From D towards DQG, one inequality at a time: triplet AsH at 2.6 Å, (6e, 5o)

The bond is stretched from 1.54 to 2.6 Å. H is the Coulomb Hamiltonian of 6 electrons in the 5 natural orbitals of a ³A₂ CASSCF/def2-SVP solution, with 14 inner orbitals (7 a₁, 1 a₂, 3 b₁, 3 b₂) kept full. This finite model is defined by its integrals in double precision, and its lower bounds say nothing about the continuum.

Orbitals (C2v labels; main atomic weights):
1 (a₁): As 4sσ
2 (a₁): σ; H 1s 50%, As 4p 50%
3 (b₁), 4 (b₂): As 4pπ
5 (a₁): σ*; As 4p 50%, H 1s 49%

The determinant Φ with occupations |22110⟩ and unpaired spins up lies at −2234.3529 hartree. E is H's lowest triplet eigenvalue, in millihartree (mEh) from there, and −E will be called the correlation energy. Starting from the D lower bound, how much does each short violated inequality of type Q or G buy?

Energy bounds are rounded outwards (lower ones down, upper ones up). The gaps and percentages that follow come from the printed numbers, and are rounded up where marked ≤.

⟨H⟩ is linear in the one- and two-electron density matrices (the moments), so its minimum under conditions that every state obeys is a lower bound, here certified in interval arithmetic. The minimizing moments are called the optimum. With annihilators a, occupations n = a†a and their total N, ⟨B†B⟩ ≥ 0 for any linear combination B of monomials aa (D), a†a† (Q) or a†a (G). With S_z = S = 1, the sum rules are ⟨X(N↑ − 4)⟩ = ⟨X(N↓ − 2)⟩ = ⟨XS₊⟩ = 0 for X = 1 or a†a.

Full CI (12 ³A₂ functions) gives a state Ψ with the leading weights |22110⟩ 0.7390, |20112⟩ 0.1475, |21111⟩ 0.1127, |02112⟩ 0.0004, |12111⟩ 0.0002, |11112⟩ 0.0002 and occupations 1.999, 1.592, 1.000, 1.000, 0.409. Ψ proves E ≤ −77.1645 and is numerically exact, so a lower bound's gap to that is its own slack. D gives E ≥ −1437.8, a gap of 1763% of the correlation energy, and DQG gives E ≥ −77.1646 (≤ 0.00013%, in 0.08 s). Each step below finds a few monomials that expose a violation in the last optimum, imposes the condition on all their combinations (a small block of its matrix), and minimizes again. Progress is given as a share of the way from D to DQG. Moments are uncertified, and those of the D optimum include the occupations 2.767, 2.417, 0.002, 0.002, 0.813.

Step 1. The optimum violates G on orbitals 1 [As 4sσ] and 2 [σ]. For B = a†₁↑a₂↑, B†B = (1−n₁↑)n₂↑ = n₂↑ − n₁↑n₂↑ has the rounded mean 0.000 in Ψ, but −2.840 in that optimum. Then E ≥ −1132.3, up by 305.5, and 22% of the way.

Step 2. The optimum violates G on orbitals 1 [As 4sσ] and 5 [σ*]. For B = a†₅↑a₁↑, B†B = n₁↑(1−n₅↑) = n₁↑ − n₁↑n₅↑ has the mean 0.767 in Ψ, but −1.985 in that optimum. Then E ≥ −1064.7, up by 67.6, and 27% of the way.

Step 3. The optimum violates G on orbitals 1 [As 4sσ], 2 [σ] and 5 [σ*]. Take B₁ = n₂↑ and B₂ = a†₁↑a₅↑.
rounded mean of | Ψ | after step 2
B₁†B₁ = n₂↑ | 0.824 | 0.935
B₂†B₂ = (1−n₁↑)n₅↑ = n₅↑ − n₁↑n₅↑ | 0.000 | −0.334
B₁†B₂ = n₂↑a†₁↑a₅↑ | −0.005 | 1.279
The last column's −0.334 for B₂ is already impossible, and the cross term makes it worse. For B = B₁ − B₂, ⟨B†B⟩ = 0.935 − 0.334 − 2×1.279 = −1.957, against 0.834 in Ψ. Then E ≥ −947.4, up by 117.3, and 36% of the way.

Step 4. The optimum violates G on orbitals 1 [As 4sσ] and 4 [As 4pπ]. For B = a†₁↑a₄↑, B†B = (1−n₁↑)n₄↑ = n₄↑ − n₁↑n₄↑ has the rounded mean 0.000 in Ψ, but −0.947 in that optimum. Then E ≥ −939.7, up by 7.7, and 37% of the way.

Step 5. The optimum violates G on orbitals 1 [As 4sσ] and 3 [As 4pπ]. For B = a†₁↑a₃↑, B†B = (1−n₁↑)n₃↑ = n₃↑ − n₁↑n₃↑ has the rounded mean 0.000 in Ψ, but −1.553 in that optimum. Then E ≥ −885.6, up by 54.1, and 41% of the way.

Step 6. The optimum violates G on orbitals 2 [σ] and 5 [σ*]. For B = a†₂↑a₅↑, B†B = (1−n₂↑)n₅↑ = n₅↑ − n₂↑n₅↑ has the mean 0.176 in Ψ, but −0.905 in that optimum. Then E ≥ −858.5, up by 27.1, and 43% of the way.

Step 7. The optimum violates G on orbitals 1 [As 4sσ] and 2 [σ]. For B = a†₂↑a₁↓, B†B = n₁↓(1−n₂↑) = n₁↓ − n₁↓n₂↑ has the mean 0.176 in Ψ, but −0.839 in that optimum. Then E ≥ −819.0, up by 39.5, and 45% of the way.

Step 8. The optimum violates Q on orbitals 1 [As 4sσ], 2 [σ] and 5 [σ*]. Take B₁ = a†₂↑a†₅↑ and B₂ = a†₁↑a†₅↑.
rounded mean of | Ψ | after step 7
B₁†B₁ = (1−n₂↑)(1−n₅↑) = 1 − n₂↑ − n₅↑ + n₂↑n₅↑ | 0.000 | −0.016
B₂†B₂ = (1−n₁↑)(1−n₅↑) = 1 − n₁↑ − n₅↑ + n₁↑n₅↑ | 0.000 | −0.053
B₁†B₂ = −(1 − n₅↑)a†₁↑a₂↑ | 0.000 | −0.841
The last column's −0.053 for B₂ is already impossible, and the cross term makes it worse. For B = B₁ + B₂, ⟨B†B⟩ = −0.016 − 0.053 − 2×0.841 = −1.751, against 0.000 in Ψ. Then E ≥ −764.5, up by 54.5, and 49% of the way.

Step 9. The optimum violates G on orbitals 1 [As 4sσ], 2 [σ] and 5 [σ*]. Take B₁ = a†₂↑a₁↑ and B₂ = a†₅↑a₁↑.
rounded mean of | Ψ | after step 8
B₁†B₁ = n₁↑(1−n₂↑) = n₁↑ − n₁↑n₂↑ | 0.176 | 0.009
B₂†B₂ = n₁↑(1−n₅↑) = n₁↑ − n₁↑n₅↑ | 0.767 | 0.000
B₁†B₂ = −n₁↑a†₅↑a₂↑ | 0.209 | −0.986
In the last column B₂ has a mean square of about zero, which by Cauchy–Schwarz leaves no room for such a cross term. For B = B₁ + B₂, ⟨B†B⟩ = 0.009 + 0.000 − 2×0.986 = −1.963, against 1.361 in Ψ. Then E ≥ −741.7, up by 22.8, and 51% of the way.

Step 10. The optimum violates G on orbitals 1 [As 4sσ] and 2 [σ]. Take B₁ = a†₁↓a₂↓ and B₂ = a†₂↑a₁↑.
rounded mean of | Ψ | after step 9
B₁†B₁ = (1−n₁↓)n₂↓ = n₂↓ − n₁↓n₂↓ | 0.001 | 0.062
B₂†B₂ = n₁↑(1−n₂↑) = n₁↑ − n₁↑n₂↑ | 0.176 | 0.025
B₁†B₂ = a†₂↓a₁↓a†₂↑a₁↑ = a†₂↑a†₂↓a₁↓a₁↑ | 0.008 | −0.752
In the last column the cross term's size exceeds the Cauchy–Schwarz limit √(0.062×0.025) = 0.039. For B = B₁ + B₂, ⟨B†B⟩ = 0.062 + 0.025 − 2×0.752 = −1.417, against 0.193 in Ψ. Then E ≥ −720.4, up by 21.3, and 53% of the way.

Some later steps, taken in the same way:
step | type | the block's lowest eigenvalue | E ≥ | of the way | gap over −E
15 | G | −0.58 | −557.8 | 65% | 623%
20 | Q | −0.48 | −515.2 | 68% | 568%
30 | G | −0.29 | −376.1 | 78% | 387%
40 | G | −0.42 | −327.6 | 82% | 325%

At step 10, withdrawing the block of step 1, 2, 3, 4, 5, 6, 7, 8, 9 or 10 would cost under 0.1, under 0.1, 73.8, 10.1, 10.1, under 0.1, 27.0, 56.7, 30.2 or 21.3 mEh. After step 40, the whole matrices still have an eigenvalue of −0.58 in Q and −0.88 in G.